Is there a complete gap above band 2 of a hexagonal lattice with plane group p6mm?

An atom in the infinite continuum has H = −∇² + V with

V = 0.8 [cos x + cos y + cos(x − y)].

The coordinates are the phases bᵢ·r of the cell's reciprocal basis, so ∇² = ∂x² + ∂x∂y + ∂y², with energies in units of ħ²b₁²/2m. Reciprocal vectors G = (h, j) have integer entries, and |G|² = h² + hj + j². Bound Δ = min E₃(k) − max E₂(k), over the whole Brillouin zone of the primitive cell.

Bounds are rounded outwards (lower ones down, upper ones up), and squared distances are rounded up. Percentages and bounds on Δ come from the printed numbers, unless marked “before rounding” or “by slope”.

Term by term V ≥ −(0.8×3) = −2.4, and subdividing the cell proves V ≥ v = −1.21.

Symmetry and time reversal leave 1/12 of the zone, a triangle with corners Γ = (0, 0), M = (1/2, 0) and K = (1/3, 1/3), where |k|² ≤ 1/3. Plane waves up to a cutoff give upper bounds. On the rest H(k) ≥ d(G) = (|G| − |k|max)² − 1.21. If every d exceeds 0.6, subtracting Σ V|G⟩⟨G|V/(d − 0.6) over them (Schur) gives a lower matrix, whose levels below 0.6 are lower bounds at every k. Where a coarse search puts the edges, the two matrices give:

G² up to | waves | least d | E₂ at Γ | E₃ at K
3 | 13 | (√4 − 0.577)² − 1.21 ≈ 0.8 | [−0.548, 0.201] | [−0.251, 0.414]
4 | 19 | (√7 − 0.577)² − 1.21 ≈ 3.1 | [0.1564, 0.1584] | [0.381, 0.403]
13 | 55 | (√16 − 0.577)² − 1.21 ≈ 10.5 | [0.157654, 0.157655] | [0.391073, 0.391075]

With 55 waves, the symmetry points and corners show that Δ ≤ 0.392 − 0.157 = 0.235:

k | levels for V = 0 | lower bands, roughly | E₂ | E₃
Γ | 0, 1 (×6) | −0.46 | [0.157, 0.158] | [0.500, 0.501]
M | 1/4 (×2), 3/4 (×2) | −0.34 | [−0.179, −0.178] | [0.440, 0.441]
K | 1/3 (×3) | −0.26 | [−0.264, −0.263] | [0.391, 0.392]

In between, use that H(k) − |k|² is affine in k. Cut the domain into six cells and freeze the two lowest states of each centre. Their top Ritz value is at least E₂ and convex in k, so the corners prove E₂ ≤ 0.179:

corners | top Ritz value there
Γ, (1/8, 0), (1/24, 1/24) | 0.179, 0.111, 0.138
(1/24, 1/24), (1/8, 0), (1/12, 1/12) | 0.141, 0.104, 0.085
(1/12, 1/12), (1/4, 0), (1/6, 1/6) | 0.091, 0.002, −0.042
(1/8, 0), (1/4, 0), (1/12, 1/12) | 0.101, −0.006, 0.094
(1/6, 1/6), M, K | −0.036, −0.131, −0.225
(1/4, 0), M, (1/6, 1/6) | −0.010, −0.168, −0.020

For E₃, cut the domain afresh, and in each cell add to the lower matrix a large multiple of the projector on the centre's two lowest states. That has rank two, so the least eigenvalue μ is still at most E₃. For any point c, μ − |k − c|² is concave in k, so its least value at the corners bounds the whole cell. With rounded entries this gives E₃ ≥ 0.369:

corners | μ there | c | squared distance to c | least difference
Γ, (1/4, 0), (1/6, 1/6) | 0.421, 0.457, 0.439 | (0.07, 0.07) | 0.015, 0.025, 0.029 | 0.406
(1/6, 1/6), (1/3, 1/12), (1/4, 1/4) | 0.444, 0.425, 0.402 | (1/4, 1/4) | 0.021, 0.021, 0 | 0.402
(1/4, 0), M, (1/6, 1/6) | 0.462, 0.433, 0.417 | (0.3, 0.1) | 0.018, 0.030, 0.014 | 0.403
(1/4, 1/4), (1/3, 1/12), K | 0.406, 0.414, 0.375 | (0.33, 0.29) | 0.012, 0.043, 0.003 | 0.371
(1/3, 1/12), (5/12, 1/6), K | 0.423, 0.409, 0.370 | (0.33, 0.31) | 0.051, 0.016, 0.001 | 0.369
(1/3, 1/12), M, (5/12, 1/6) | 0.438, 0.429, 0.402 | (5/12, 1/6) | 0.021, 0.021, 0 | 0.402

Conversely, E₂ ≥ 0.157654 at Γ and E₃ ≤ 0.391075 at K, so Δ ≤ 0.233421. The slack is the distance to that, as a share of its size. Now bisect the worst cell repeatedly, each half keeping its parent's bound if that is better. Here the corner values and distances aren't rounded. For comparison, the last column uses only that √(E + 1.21) has slope at most 1 in k, with at least as many cells.

cells | max E₂ ≤ | min E₃ ≥ | Δ ≥ | slack | time | Δ ≥, by slope
1 + 1 | 0.313 | 0.269 | −0.044 | 119% | 4 ms | −1.077
6 + 6 | 0.179 | 0.370 | 0.191 | 18% | 41 ms | −0.269
24 + 24 | 0.157655 | 0.391040 | 0.233385 | 0.015% | 0.2 s | 0.045

So 0.233385 ≤ Δ ≤ 0.233421, and the gap is complete. Before rounding, the cutoff's uncertainty in the two levels behind the upper bound makes up 3.7% of this interval. Discarding the cells whose bounds rule them out puts the maximum within 0.00029 of Γ and the minimum within 0.0091 of K, up to symmetry, so the gap is indirect.

The same proof at other depths gives:

V scaled by | max E₂ | min E₃ | Δ
0.25 | [0.796, 0.797] | [0.479, 0.481] | [−0.318, −0.315]
0.5 | [0.588, 0.589] | [0.520, 0.521] | [−0.069, −0.067]
0.75 | [0.374, 0.375] | [0.479, 0.480] | [0.104, 0.106]
1 | [0.157654, 0.157655] | [0.391040, 0.391075] | [0.233385, 0.233421]

The gap opens between 0.5 and 0.75 times this depth.